Josephson array at offset charge 1/2 on the Shastry–Sutherland lattice: moment bootstrap

On the infinite Shastry–Sutherland lattice (a square lattice with orthogonal diagonals in every second square), each site has a phase θ and an integer charge n = −i∂/∂θ. A site has 4 square bonds and 1 diagonal bond. With ν = n − 1/2 and θ_ij = θ_i − θ_j,
H = ½ Σ ν_i² − 0.1 Σ_square cos θ_ij − 0.3 Σ_diagonal cos θ_ij.
Bound the ground-state energy per site, e.

Bounds and proved ranges are rounded outwards (lower ends down, upper ends up). Gaps come from the rounded bounds.

A first lower bound is an uncertainty relation. Let C + iS = 0.1 Σ_square exp i(θ − θ_j) + 0.3 exp i(θ − θ_diagonal) around a site, so that C² + S² ≤ 0.49. For A = ν − i(2/3)S, A†A ≥ 0 reads ν² ≥ (2/3)C − (4/9)S². A site's energy is at least ½ν² − ½C ≥ (2/9)C² − (1/6)C − 49/450, so e ≥ −0.141. Using instead ν² ≥ 1/4 and C ≤ 0.7 gives −0.225.

Trial states give the upper bounds 0.0046 from a mean-field product with ⟨n⟩ = 0.50 and |⟨exp iθ⟩| = 0.66; −0.0038 from a product of clusters of 4 sites.

The bootstrap works with the moments of a large periodic lattice's ground state, which stays a ground state when averaged over the space group, complex conjugation, the global phase and (θ, ν) → (−θ, −ν). Let 1 be a neighbour of site 0 across a square bond and 2 be a neighbour across a diagonal bond, with a prime for another such neighbour, and average over the choices. Products are Weyl-ordered. Then
e = ½⟨ν²⟩ − 0.2⟨cos(θ₀ − θ₁)⟩ − 0.15⟨cos(θ₀ − θ₂)⟩.
Minimizing this under constraints that the ground state obeys gives a lower bound. For any operators O, the matrix ⟨O†O′⟩ is positive (positivity), and ⟨[H, O]⟩ = 0 (stationarity). As no O can lower the energy, the matrix G(O, O′) = ½⟨O†[H, O′] + O′†[H, O]⟩ is positive too (stability). For example,
⟨[H, ν₀ exp i(θ₀ − θ₁)]⟩ = −0.05 − 0.15⟨cos(θ₁ − θ₁′)⟩ − 0.15⟨cos(θ₁ − θ₂)⟩ − ⟨ν₀ν₁ cos(θ₀ − θ₁)⟩ + ⟨ν₀² cos(θ₀ − θ₁)⟩ + 0.05⟨cos(2θ₀ − 2θ₁)⟩ + 0.15⟨cos(2θ₀ − θ₁ − θ₁′)⟩ + 0.15⟨cos(2θ₀ − θ₁ − θ₂)⟩ = 0
⟨[H, ν₀ exp i(θ₀ − θ₂)]⟩ = −0.15 − 0.2⟨cos(θ₁ − θ₂)⟩ − ⟨ν₀ν₂ cos(θ₀ − θ₂)⟩ + ⟨ν₀² cos(θ₀ − θ₂)⟩ + 0.15⟨cos(2θ₀ − 2θ₂)⟩ + 0.2⟨cos(2θ₀ − θ₁ − θ₂)⟩ = 0
G(ν, ν) = 0.2⟨cos(θ₀ − θ₁)⟩ + 0.15⟨cos(θ₀ − θ₂)⟩
G(exp(iθ), exp(iθ)) = 1/2
G(ν exp(iθ), ν exp(iθ)) = 1/8 + (3/2)⟨ν²⟩ + 0.2⟨cos(θ₀ − θ₁)⟩ + 0.15⟨cos(θ₀ − θ₂)⟩
G(exp(iθ), ν exp(iθ)) = 1/4 + ⟨ν²⟩

The first rung is positivity for the operators 1, ν₀, and ν_j and exp ±iθ_0j for the 5 neighbours j of site 0. Later rungs add stationarity and stability, which grow with the moments in use, and these groups of operators (not counting any that the first rung has):
phases (17 operators): exp iθ within two steps
far (45 operators): ν and exp iθ_ij on bonds with an end within one step
two-step (42 operators): exp iθ_ik for two-step paths ijk that contain site 0
doubles (70 operators): exp 2iθ_ij on bonds at site 0, and exp ±i(θ_ji + θ_jk) for paths ijk that contain site 0
kicks (32 operators): exp iθ_i times 1, ν_i, ν_j or exp iθ_ij on the same bonds
currents (20 operators): ν_i exp ±iθ_ij there
integers: ⟨O†N(N − 1)O′⟩ is positive for phase factors O, as N = n₀ or n₀ + n_j is a whole number
Each dual certificate is checked in interval arithmetic. Its residual is controlled by a priori bounds from ⟨ν²⟩ ≤ 0.96, which holds because e is at most the energy of n = 0.

Each row keeps the earlier constraints. Where there was a choice, the first column shows the gap that each candidate would leave, and the best was taken. Gaps to −0.0038 are relative to the best trial state's gain over the state n = 0, which is 1/8 + 0.0038 = 0.1288.
gap if added | added | moments | largest matrix | e ≥ | gap | seconds (other candidates excluded)
– | first rung | 21 | 17 | −0.0992 | 74% | 0.01
phases 74%, far 70%, two-step 64%, doubles 52%, kicks 47%, currents 47%, integers 63%, stationarity 74%, stability 74% | kicks | 83 | 32 | −0.0642 | 47% | 0.02
phases 45%, far 47%, two-step 46%, doubles 47%, currents 47%, integers 31%, stationarity 46%, stability 47% | integers | 164 | 32 | −0.0437 | 31% | 0.04
phases 27%, far 30%, two-step 30%, doubles 31%, currents 23%, stationarity 27%, stability 28% | currents | 174 | 37 | −0.0335 | 23% | 0.05
phases 19%, far 19%, two-step 17%, doubles 21%, stationarity 22%, stability 23% | two-step | 695 | 79 | −0.0263 | 17% | 0.4
phases 17%, far 17%, doubles 17%, stationarity 17%, stability 17% | doubles | 1423 | 149 | −0.0251 | 17% | 2
phases 17%, far 16%, stationarity 16%, stability 16% | far | 1800 | 188 | −0.0239 | 16% | 4
phases 16%, stationarity 15%, stability 15% | stationarity | 1800 | 188 | −0.0227 | 15% | 5
phases 15%, stability 14% | stability | 2883 | 188 | −0.0224 | 14% | 30
– | phases | 2922 | 188 | −0.0224 | 14% | 28
The last rung has 194 stationarity equations. Its gap is 35% without integers, 19% without currents, 16% without doubles, 16% without far, 15% without two-step, 15% without stationarity, 15% without stability and still 14% without kicks or without phases.

Some optimal moments of the first and last rungs follow. They are uncertified, and quantities at an optimum use their unrounded values. Extremizing a moment on the last rung, with the energy held below the best trial state's, proves a range for it. A dash marks a first-rung moment that isn't in e, or a range that wasn't calculated.
moment | first rung | last rung | proved range
⟨ν²⟩ | 0.137 | 0.299 | 0.272 to 0.366
⟨cos(θ₀ − θ₁)⟩ | 0.46 | 0.46 | 0.30 to 0.52
⟨cos(θ₀ − θ₂)⟩ | 0.51 | 0.53 | 0.39 to 0.59
⟨ν₀ν₁⟩ | – | −0.030 | –
⟨cos(2θ₀ − 2θ₁)⟩ | – | 0.031 | –
At the last optimum, G(exp(iθ), ν exp(iθ))² ≤ G(exp(iθ), exp(iθ)) G(ν exp(iθ), ν exp(iθ)) reads 0.549² ≤ 0.500 × 0.746. In all, −0.0224 ≤ e ≤ −0.0038.

With kicks, integers, currents, two-step and doubles added, at other Josephson couplings:
factor | e ≥ | trial state's e | ⟨ν²⟩
1/4 | 0.0934 | 0.0991 | 0.249 to 0.279
1/2 | 0.057 | 0.069 | 0.249 to 0.324
2 | −0.221 | −0.184 | 0.27 to 0.64
4 | −0.688 | −0.649 | 0.41 to 0.92